A particle in a floor plan of 13 rectangles

· A B C
D E F G
H I J ·
K L M ·

The columns are 2, 4, 2 and 2 wide, and the rows, from the top, 3, 1, 3 and 1 high. Bound the lowest eigenvalue λ of the continuum −∇² in the lettered region, with ψ = 0 on its walls. How is the kinetic energy shared between the directions?

Bounds, including the ranges in percent, are rounded outwards (lower ones down, upper ones up). Gaps and those ranges come from the printed bounds.

Enlarging the region lowers λ, so the enclosing 10×8 box gives λ ≥ π²(1/100 + 1/64) ≥ 0.2529. Rounding it into a disc of the same area 66 also lowers it (Faber–Krahn), so λ ≥ 2.4048²π/66 ≥ 0.2752. Along a wall-to-wall chord of length ℓ, the kinetic energy is at least π²/ℓ² per unit probability. Summed over the axis-parallel chords through a point, 1/ℓ² is 1/100 + 1/64 = 41/1600 in E and F; 1/64 + 1/64 = 1/32 in A, B, I, J, L and M; 1/100 + 1/25 = 1/20 in D; 1/64 + 1/25 = 89/1600 in H and K; 1/100 + 1/16 = 29/400 in G; 1/64 + 1/16 = 5/64 in C. So λ ≥ 41π²/1600 ≥ 0.2529.

The inscribed 6×8 rectangle ABEFIJLM gives λ ≤ 25π²/576 ≤ 0.4284. A better trial state mixes the normalized ground states of three rectangles, each extended by zero: u₁ on ABEFIJLM (6×8, level 0.4284), u₂ on DEFHIJKLM (8×5, level 0.5490) and u₃ on ABCEFG (8×4, level 0.7711). Where they overlap, (∫uᵢuⱼ, ∫∇uᵢ·∇uⱼ) is (0.679, 0.210) for u₁u₂; (0.534, 0.165) for u₁u₃; (0.0264, −0.138) for u₂u₃. These are rounded to the safe side, and ψ = 10u₁ + 6u₂ + 3u₃ has ∫ψ² ≥ 259.4704 and ∫|∇ψ|² ≤ 99.6759, so λ ≤ 0.3842.

Hersch's method gives each shared edge its own number p, and adds p∫ψ² over that edge to the energy on one side and −p∫ψ² on the other, which changes nothing in total. Each rectangle then separates into intervals with these Robin coefficients at their ends (∞ at walls), and λ is at least the lowest rectangle's level. The table gives each interval's two coefficients and its ground state, with rounded constants and coordinates measured within the rectangle, and adds up the exact levels, each rounded down.

rectangle | x ends: ground state | y ends: ground state | level ≥
A | (∞, 0.18): sin(0.482x) | (−0.23, ∞): sin(0.312(3−y)) | 0.232 + 0.097 = 0.329
B | (−0.18, 0.57): sin(0.270(2−x) + 0.44) | (−0.02, ∞): sin(0.511(3−y)) | 0.073 + 0.260 = 0.333
C | (−0.57, ∞): sinh(0.329(2−x)) | (0.31, ∞): sin(0.668(3−y)) | −0.108 + 0.446 = 0.338
D | (∞, −1.08): sinh(1.05x) | (−0.47, ∞): sin(1.20(1−y)) | −1.098 + 1.431 = 0.333
E | (1.08, 0.22): sin(0.420x + 0.37) | (−0.05, 0.23): cos(0.399y + 0.12) | 0.176 + 0.158 = 0.334
F | (−0.22, 1.23): sin(0.371(2−x) + 0.29) | (0.19, 0.02): cos(0.447y − 0.40) | 0.137 + 0.199 = 0.336
G | (−1.23, ∞): sinh(1.21(2−x)) | (∞, −0.31): sin(1.34y) | −1.466 + 1.806 = 0.340
H | (∞, −0.49): sin(0.122x) | (0.94, 0.47): sin(0.571y + 0.55) | 0.014 + 0.326 = 0.340
I | (0.49, 0.29): cos(0.387x − 0.90) | (0.94, 0.05): sin(0.422y + 0.42) | 0.149 + 0.178 = 0.327
J | (−0.29, ∞): sin(0.538(2−x)) | (0.94, −0.19): sin(0.201y + 0.21) | 0.289 + 0.040 = 0.329
K | (∞, −0.39): sin(0.397x) | (∞, −0.94): sin(0.422y) | 0.157 + 0.177 = 0.334
L | (0.39, 0.39): cos(0.392x − 0.78) | (∞, −0.94): sin(0.422y) | 0.153 + 0.177 = 0.330
M | (−0.39, ∞): sin(0.397(2−x)) | (∞, −0.94): sin(0.422y) | 0.157 + 0.177 = 0.334

Hence λ ≥ 0.327, set by I. Subdividing tightens this. Each row below uses the optimal p on its grid for the lower bound, and Rayleigh–Ritz with piecewise biquadratic functions for the upper one. Graded parts grow as 1:3:5:… from both ends.

parts per side | numbers p | functions | lower | upper | gap/upper | time
1 | 18 | 37 | 0.331 | 0.350 | 5.4% | 7 ms
2 equal | 88 | 177 | 0.3379 | 0.3469 | 2.6% | 20 ms
4 equal | 384 | 769 | 0.3418 | 0.3461 | 1.2% | 50 ms
8 equal | 1600 | 3201 | 0.3438 | 0.3458 | 0.58% | 0.2 s
8 graded | 1600 | 3201 | 0.34456 | 0.34554 | 0.28% | 0.2 s
16 graded | 6528 | 13057 | 0.34522 | 0.34550 | 0.081% | 0.9 s

The certificate's 0.327 closes 74% of the gap between Faber–Krahn's 0.2752 and the upper bound 0.34550.

Let T be the ground state's kinetic energy along the x axis. Multiplying that term by t is the same as dividing lengths along the axis by √t, and the new level is at most 0.34550 + (t − 1)T.

t | lower | upper | hence
0.25 | 0.21023 | 0.21039 | T ≤ 0.181
0.64 | 0.28333 | 0.28368 | T ≤ 0.173
0.81 | 0.31291 | 0.31332 | T ≤ 0.172
1.21 | 0.37972 | 0.38026 | T ≥ 0.162
1.44 | 0.41697 | 0.41758 | T ≥ 0.162
4 | 0.8107 | 0.8120 | T ≥ 0.155

With 0.34522 ≤ λ ≤ 0.34550, T is 46% to 50% of λ along x (the best trial state has 48.4%).